Free energy of the spin-½ XY ferromagnet on the ruby lattice with two types of bond at T = 6

The infinite ruby lattice has sites A to F in each cell (x,y). With a bare letter meaning cell 0, the bonds of type 1 are the translates of A–D(−1,0), A–E(0,−1), B–D, B–F(0,−1), C–E and C–F(−1,0); those of type 2 are the translates of A–B, A–C, B–C, D–E, D–F and E–F. Each site has Pauli matrices X, Y, Z, and H is the sum of −XᵢXⱼ − YᵢYⱼ over bonds of type 1 and −2 XᵢXⱼ − 2 YᵢYⱼ over bonds of type 2. Bound f = −T ln tr e^(−H/T) per site.

Bounds are rounded outwards (lower ones down, upper ones up). Gaps and their scale Δ come from the printed numbers, and Δ is rounded up.

Cover the lattice with copies of a tile of N sites. The product of their Gibbs states gives Nf ≤ −T ln tr e^(−H_tile/T) + ⟨cut bonds⟩ (Gibbs–Bogoliubov). For a lower bound, put bonds related by H's symmetries in one class, and divide each coupling in the tile by the share of its class that the tiles keep. H is then the mean of that tiling's symmetric images, and as f is concave in H, Nf is at least the scaled tile's free energy.

The tile 1 = A, 2 = B, 3 = C, 4 = D, 5 = E, 6 = F has the trace e^(2.99) + 2e^(2.77) + e^(2.41) + 2e^(1.57) + 2e^(1.43) + … ≈ 143.04, and the cut bonds average zero, so f ≤ −4.9631. Scaling 2–4, 3–5 by 3 makes the trace e^(3.78) + 2e^(3.39) + e^(2.54) + 2e^(2.09) + 2e^(1.92) + … ≈ 215.08, so f ≥ −5.3711.

These are the bounds from the tiles found to keep the most squared coupling, with times that leave out that search.
N | bonds kept | f ≥ | f ≤ | time
6 | 8 of 12 | −5.3711 | −4.9631 | 0.03 s
12 | 18 of 24 | −5.2239 | −4.9899 | 3 s

Now order the sites by y, then x, then letter. Give each a shield, a few earlier sites, and let h be its bonds to earlier sites. By strong subadditivity, f is at least the mean over sites of ⟨h⟩ − T[S(site and shield) − S(shield)]. Each term alone is at least −T ln λmax(R), where R is e^(−h/T) traced over the site.
A has the earlier neighbours D(−1,0), E(0,−1), and R has eigenvalues 2.000, 2.113 (×2), 2.226. Its shield then grows by F(−1,0), F(0,−1), E(1,−1).
B has the earlier neighbours A, F(0,−1), and R has eigenvalues 2.058, 2.291 (×2), 2.524. Its shield then grows by F(−1,0), E(1,−1), F(1,−1).
C has the earlier neighbours B, A, F(−1,0), and R has eigenvalues 2.056 (×2), 2.357 (×2), 2.543 (×2), 3.216 (×2). Its shield then grows by E(1,−1), F(1,−1).
D has the earlier neighbour B, and R = 2.056. Its shield then grows by C, E(1,−1), F(1,−1), E(2,−1).
E has the earlier neighbours D, C, and R has eigenvalues 2.058, 2.291 (×2), 2.524. Its shield then grows by F(1,−1), E(1,−1), F(−1,0).
F has the earlier neighbours E, D, and R has eigenvalues 2.000, 2.478 (×2), 2.957. Its shield then grows by F(1,−1), E(1,−1), E(2,−1).
So −ln(2.226 × 2.524 × 3.216 × 2.056 × 2.524 × 2.957) gives f ≥ −5.63. The Markov entropy decomposition instead minimizes that mean over density matrices that agree wherever their images under H's symmetries overlap, with shields grown to k sites. Its gap to the best tiling's f ≤ −4.9899 is given relative to Δ = 0.928, the most that the best lower bound lets f lie below −T ln 2.
k | unknown averages | f ≥ | gap/Δ | time
1 | 21 | −5.2134 | 24% | 0.4 s
2 | 21 | −5.1482 | 17% | 0.4 s
3 | 88 | −5.0978 | 12% | 0.6 s
4 | 272 | −5.0864 | 10% | 1 s
5 | 1302 | −5.0859 | 10% | 7 s

These are some uncertified averages in the density matrices that attain those bounds.
average | k = 1 | k = 2 | k = 5
⟨XX⟩ on A, D(−1,0) | 0.282 | 0.232 | 0.175
⟨XX⟩ on A, B | 0.380 | 0.386 | 0.380
⟨XX⟩ on D(−1,0), E(0,−1) | 0.585 | 0.583 | 0.032
⟨XX⟩ on A, F(0,−1) | 0.488 | 0.205 | 0.112
⟨XX⟩ on B, F(−1,0) | 0.389 | 0.415 | 0.082

With translations as the only lattice symmetry, k = 3 gives −5.1321. For comparison, the high-temperature series −T ln 2 − 5T⁻¹ − (16/3)T⁻² + (59/6)T⁻³ is no bound. It is set beside the bounds on f here.
T | k = 3 ≥ | tiles ≤ | series
24 | −16.854 | −16.831 | −16.852
12 | −8.769 | −8.722 | −8.766
6 | −5.098 | −4.989 | −5.095
3 | −3.857 | −3.604 | −3.975
3/2 | −3.668 | −3.222 | −3.830